How low can the lattice energy of rigid-ion CsBeF₃ be, over all crystal structures?

Ions are modelled as classical hard spheres with central point charges: Cs⁺ of radius 1.7 Å, Be²⁺ of radius 0.35 Å and F⁻ of radius 1.35 Å. Two ions that don't overlap have the energy Z_i Z_j/r, with r in Å, so the unit is e²/(4πε₀ Å), about 14.4 eV. The radii only define a model, which needn't reproduce a real compound. Bound E₀, the infimum of the Ewald energy per formula unit over all periodic arrangements with the composition CsBeF₃, at any density and with any cell.

Bounds are rounded outwards (lower ones down, upper ones up), and the separate crystals' energies up. Gaps come from the printed bounds, as does the final percentage saved, which is rounded up.

Onsager spreads each charge over its ion's surface. By Newton's theorem no pair energy changes, and the total with the self-energies Z²/(2R) is a nonnegative field energy. So E₀ ≥ −(1/1.7 + 4/0.35 + 3/1.35)/2 ≈ −(0.5882 + 11.4286 + 2.2222)/2 ≥ −7.12. Shells of like sign may overlap, since that only lowers their repulsion. So the cations' shells can grow by δ if the anions' shrink by δ. The best δ solves 1/(1.7 + δ)² + 4/(0.35 + δ)² = 3/(1.35 − δ)², and δ = 0.57 gives E₀ ≥ −(1/2.27 + 4/0.92 + 3/0.78)/2 ≈ −(0.4405 + 4.3478 + 3.8462)/2 ≥ −4.32.

The contact distances are Cs–Cs 3.4, Cs–Be 2.05, Cs–F 3.05, Be–Be 0.7, Be–F 1.7, F–F 2.7, and the radius ratios are 1.26 and 0.26. Each structure type (or its antitype) below has its free parameters tuned within a range and is shrunk until ions touch. Only the nearest shells are listed.
type | F around Cs | F around Be | touching, to 0.5% | volume (Å³) | E, at most
BaNiO₃ (c/a = 0.7) | 6 at 3.05, 6 at 3.18 | 6 at 1.91, 6 at 3.67 | Cs–F, F–F | 77.2 | −2.979
ilmenite (c/a = 3.5) | 6 at 3.05, 3 at 4.31 | 3 at 1.74, 3 at 3.20 | Cs–F | 108 | −2.888
cubic perovskite | 12 at 3.05, 24 at 5.28 | 6 at 2.16, 24 at 4.82 | Cs–F | 80.2 | −2.869
tilted perovskite (c/a = 2.38) | 9 at 3.05, 3 at 3.17 | 6 at 2.18, 6 at 4.79 | Cs–F | 82.7 | −2.839
The first is P6₃/mmc with a = 6.338 and c/a = 0.7, Cs at (1/3, 2/3, 3/4), Be at (0, 0, 0), F at (0.142, 0.284, 1/4). Separate crystals, CsF (CsCl type, −0.5779) + BeF₂ (ideal cristobalite type, −2.6196), give −3.197, which is lower.
The BaNiO₃ type lies 1.341 above the better smearing bound. Overlapping shells account (from unrounded values) for 0.2% (Cs–Cs), and field energy for the rest.

More generally, replace each pair energy by a smooth h_ij(r) that is no larger beyond contact. If the matrix of Fourier transforms ĥ_ij(k) is positive semidefinite, the sum of h over all pairs and self-pairs is a sum of squares over k, so E₀ ≥ −[h_CsCs(0) + h_BeBe(0) + 3h_FF(0)]/2. A semidefinite program takes h_ij as a Gaussian-smoothed pair energy plus a polynomial in r² times a Gaussian, and interval arithmetic verifies it. Its dual is the relaxed optimum, a set of neighbour shells (uncertified, and counted only above 0.02 neighbours) that no crystal need have. Gaps are relative to the best lattice energy found.
method | F touching Cs | F touching Be | h_CsCs(0), h_BeBe(0), h_FF(0) | lower bound | gap | seconds (per Gaussian width)
ionic radii | – | – | 0.588, 11.429, 0.741 | −7.12 | 123% | –
shifted radii | – | – | 0.441, 4.348, 1.282 | −4.32 | 35% | –
degree 3 | 1.43 | 7.92 | 0.4181, 3.2335, 1.2588 | −3.714 | 16% | 1.4
degree 7 | 2.81 | 6.71 | 0.383, 3.096, 1.223 | −3.574 | 12% | 2.5
degree 15 | 2.82 | 6.63 | 0.378, 3.095, 1.217 | −3.562 | 11% | 4.2
degree 23 | 2.81 | 6.62 | 0.3777, 3.0952, 1.2164 | −3.562 | 11% | 7.7
So −3.562 ≤ E₀ ≤ −3.197.

nearest shells | relaxed optimum | BaNiO₃ type
Cs around Cs | 0.38 at 5.61 | 6 at 4.28, 2 at 4.44
Be around Cs | 3.27 at 4.27, 5.62 at 6.32 | 6 at 3.82, 6 at 4.95
F around Cs | 2.81 at 3.05, 5.88 at 4.80 | 6 at 3.05, 6 at 3.18
Be around Be | 10 at 2.97, 3.3 at 3.58 | 2 at 2.22, 2 at 4.44
F around Be | 6.62 at 1.70, 23.3 at 3.41 | 6 at 1.91, 6 at 3.67
F around F | 12.6 at 2.70, 11.5 at 4.15 | 6 at 2.70–2.71, 2 at 3.64
Without the hard cores between like charges, the bound falls to −3.863, and the optimum has F–F pairs at 2.05.

So forming CsBeF₃ from the separate crystals above can save at most 12% of their lattice energy.